An image state outside a dielectric in a pressing field

The image charge is 0.5, and its plane lies β = 1 behind the wall, so v = 0.125/(z + 1). In atomic units H = −½ d²/dz² + V on the continuum z > 0, with a hard wall at 0 and V = −v + 0.0005z. Enclose E, the third level.

Bounds are rounded outwards (lower ones down, upper ones up), and coefficients so as to lower each tangent and raise the parabola. Gaps and percentages come from the printed numbers.

Near 0, v ≈ 0.125 − 0.125z, and far out v ≈ 0.125/z − 0.125/z². Since V ≥ −0.125/z, the Coulomb level with two nodes, n = 3, gives E ≥ −0.125²/(2·3²) = −1/1152. V is convex in 1/z, so it lies above its tangent at z = 23, 0.02278 − 0.3794/z. Hence E ≥ 0.02278 − 0.3794²/(2·3²) ≥ 0.01478. V is concave in z², so it lies below the parabola 0.00436 + 0.000007927z² that touches at z = 37. Its frequency is ω = √0.000015854, so E ≤ 0.00436 + 5.5ω ≤ 0.02626.

Some values, each from the unrounded v:
z | z·v | V | tangent | parabola
1 | 0.0625 | −0.0620 | −0.357 | 0.00437
3 | 0.0938 | −0.0298 | −0.104 | 0.00443
8 | 0.111 | −0.00989 | −0.0246 | 0.00487
20 | 0.119 | 0.00405 | 0.00381 | 0.00753
30 | 0.121 | 0.0110 | 0.0101 | 0.0115
50 | 0.123 | 0.0225 | 0.0152 | 0.0242
80 | 0.123 | 0.0385 | 0.0180 | 0.0551
200 | 0.124 | 0.0994 | 0.0209 | 0.321

Temple's E ≥ ⟨H⟩ − variance/(ρ − ⟨H⟩) needs a floor ρ under all but three levels. The tangent at z = 30, with n = 4, gives 0.02986 − 0.5671²/(2·4²) ≥ 0.0198, which is below E. Counting nodes in a staircase below V gives ρ = 0.02897.

Lehmann's and Ritz's bounds from z (1 + αz)exp(−αz), with a geometric sequence of α chosen afresh in each row. The moments (uncertified) are Ritz's, and the variance is that of the mixture with the highest Temple bound. Gaps are relative to the last ⟨v⟩.
functions | first α | ratio | ⟨z⟩ | ⟨v⟩ | variance | lower | upper | gap/⟨v⟩ | seconds, given the α
3 | 0.11 | 1.2 | 40.7 | 0.00521 | 2.0e-5 | 0.0197 | 0.0237 | 0.71 | 0.02
4 | 0.08 | 1.2 | 39.6 | 0.00507 | 1.4e-5 | 0.0209 | 0.0232 | 0.41 | 0.02
5 | 0.1 | 1.2 | 34.9 | 0.00559 | 6.1e-6 | 0.02157 | 0.02234 | 0.14 | 0.03
7 | 0.09 | 1.2 | 33.8 | 0.00563 | 7.2e-7 | 0.022095 | 0.022158 | 0.011 | 0.04
10 | 0.08 | 1.2 | 33.7 | 0.00563 | 1.3e-7 | 0.0221370 | 0.0221419 | 8.7e-4 | 0.05
14 | 0.09 | 1.2 | 33.7 | 0.00563 | 2.8e-9 | 0.02214038 | 0.02214069 | 5.5e-5 | 0.06
19 | 0.05 | 1.2 | 33.7 | 0.00563 | 2.6e-10 | 0.022140607 | 0.022140640 | 5.9e-6 | 0.2

So 0.022140607 ≤ E ≤ 0.022140640. Half of the variance comes from z < 37 with three functions, and from z < 86 with 19. Relative to ⟨v⟩, the earlier lower bounds fall short of the best upper one by 409% (Coulomb) and 131% (tangent).

Varying β:
β | tangent | parabola | lower | upper
0.35 | 0.01464 | 0.02621 | 0.0216591 | 0.0216609
0.7 | 0.01472 | 0.02624 | 0.0219433 | 0.0219437
1 | 0.01478 | 0.02626 | 0.0221406 | 0.0221407
1.4 | 0.01486 | 0.0263 | 0.0223618 | 0.0223622
2.8 | 0.01511 | 0.02641 | 0.0229296 | 0.0229302